Is there a gap in a qubit chain with the move 010 ↔ 100?

Each site of an infinite chain has the states |0⟩, |1⟩, and H = Σhᵢ, where hᵢ acts on 3 consecutive sites as P₁ + P₂, with orthogonal projectors on
P₁: 2|010⟩ − 3|100⟩
P₂: the span of |101⟩, |110⟩, |111⟩
Bound Δ, the infimum of the positive spectrum over all finite defects and domain walls between zero-energy states.

All bounds are rounded outwards (lower ones down, upper ones up). The percentage width comes from the printed bounds, as does the percentage after “at least”, which is rounded down.

The moves conserve the count N(1). Up to period 3, the repeating pattern on which no term acts is 0.

Upper bounds. H maps a finite defect in such patterns only to other shapes and positions of it, and any positive level among these is at least Δ (z is the Bloch phase per step, tried at ±1). A search of hundreds of defects for low levels gave this example:
- …000 1 000… only hops, in steps of 1. On it 13H = 13 − 6z − 6z⁻¹. At z = 1 this is 1/13.

On 4 sites, h₁+h₂ splits the strings on which it acts into connected classes:
0010 0100 1000: [[4,−6,0], [−6,13,−6], [0,−6,9]]/13, eigenvalues 0, 7/13, 19/13
0101 1001: [[17,−6], [−6,9]]/13, characteristic polynomial 13x² − 26x + 9, eigenvalues (13 − 2√13)/13, (13 + 2√13)/13
0110 (and 2 more with this spectrum): 1
1010 1100: [[17,−6], [−6,22]]/13, eigenvalues 1, 2
1101 (and 2 more with this spectrum): 2

On 5 sites, h₁+h₂+h₃ has these classes:
00010 00100 01000 10000: [[4,−6,0,0], [−6,13,−6,0], [0,−6,13,−6], [0,0,−6,9]]/13, characteristic polynomial x(x − 1)(169x² − 338x + 97), eigenvalues 0, (13 − 6√2)/13, 1, (13 + 6√2)/13
00101 01001 10001: [[17,−6,0], [−6,13,−6], [0,−6,9]]/13, characteristic polynomial (x − 1)(169x² − 338x + 81), eigenvalues (13 − 2√22)/13, 1, (13 + 2√22)/13
00110 (and 1 more with this spectrum): 1
01010 01100 10010 10100 11000: [[21,−6,−6,0,0], [−6,22,0,0,0], [−6,0,13,−6,0], [0,0,−6,26,−6], [0,0,0,−6,22]]/13, eigenvalues 0.576, 1.27, 1.51, 2.17, …
01011 10011: [[17,−6], [−6,9]]/13, characteristic polynomial 13x² − 26x + 9, eigenvalues (13 − 2√13)/13, (13 + 2√13)/13
01101 (and 5 more with this spectrum): 2
10101 11001: [[30,−6], [−6,22]]/13, characteristic polynomial 13x² − 52x + 48, eigenvalues (26 − 2√13)/13, (26 + 2√13)/13
11010 11100: [[30,−6], [−6,35]]/13, eigenvalues 2, 3
11101 (and 2 more with this spectrum): 3

A short certificate, checked exactly, is M = 0.4{h₁,h₂} + 0.6{h₂,h₃} + {h₁,h₃} + ΣᵢΣ_P aᵢ(P) Pᵢ ≥ 0, where h = ΣP:
projector | a₁, a₂, a₃ | 1 − Σa
P₁ | 0.2, 0.45, 0.28 | 0.07
P₂ | 0.2, 0.3, 0.43 | 0.07
The anticommutators have total weight 1 at each distance up to 2, as in H², and farther terms commute and have products ≥ 0. So the translates of M add up to at most H² − 0.07H, and Δ ≥ 0.07.

Lower bounds. Let εₘ be the least nonzero level of m consecutive terms with open ends. Terms more than 2 apart commute, so their products are ≥ 0, and ‖h‖ ≤ 1. Squaring the block and adding its translates, as Knabe did, then gives Δ ≥ (mεₘ − 2²)/(m − 2), which no length below makes positive. More flexibly, a semidefinite program makes Σᵢⱼhᵢhⱼ/(m − |i − j|) − γΣhᵢ/m + Y⊗1 − 1⊗Y ≥ 0 on the block, where Y acts on the excited states of m − 1 terms, within each class of strings that they connect. Over all translates Y cancels and only distant products are missing, so H² ≥ γH and Δ ≥ γ.
m | largest matrix | εₘ ≥ | in the class of | unknowns in Y | γ | seconds
3 | 5 | 0.2783 | 00101 | 15 | 0.0769230 | 0.05
4 | 9 | 0.2065 | 000101 | – | not run | 0.01
5 | 14 | 0.1683 | 0000101 | – | not run | 0.02
6 | 28 | 0.1454 | 00000101 | – | not run | 0.04
7 | 48 | 0.1304 | 000000101 | – | not run | 0.07
8 | 90 | 0.1199 | 0000000101 | – | not run | 0.1
9 | 165 | 0.1123 | 00000000101 | – | not run | 0.2

What mattered at m = 3. Each version of that inequality is limited by a worst block state (uncertified), whose products at distance 0, 1, … add up to about the best γ, in units of its energy. With Y = 0 it has 21, 50, 29% of its energy on successive terms, whereas Y forces equal shares.
version | % of its energy in the leading parts of h | products by distance | γ
Y = 0 | P₁: 70, P₂: 30 | 1.000, −1.082, ≈0 | none
full | P₁: 100 | 1.0000, −0.9231, ≈0 | 0.0769230

So 0.0769230 ≤ Δ ≤ 1/13, a width of under 0.001% of the upper bound. The level ε₉ exceeds Δ by at least 45%.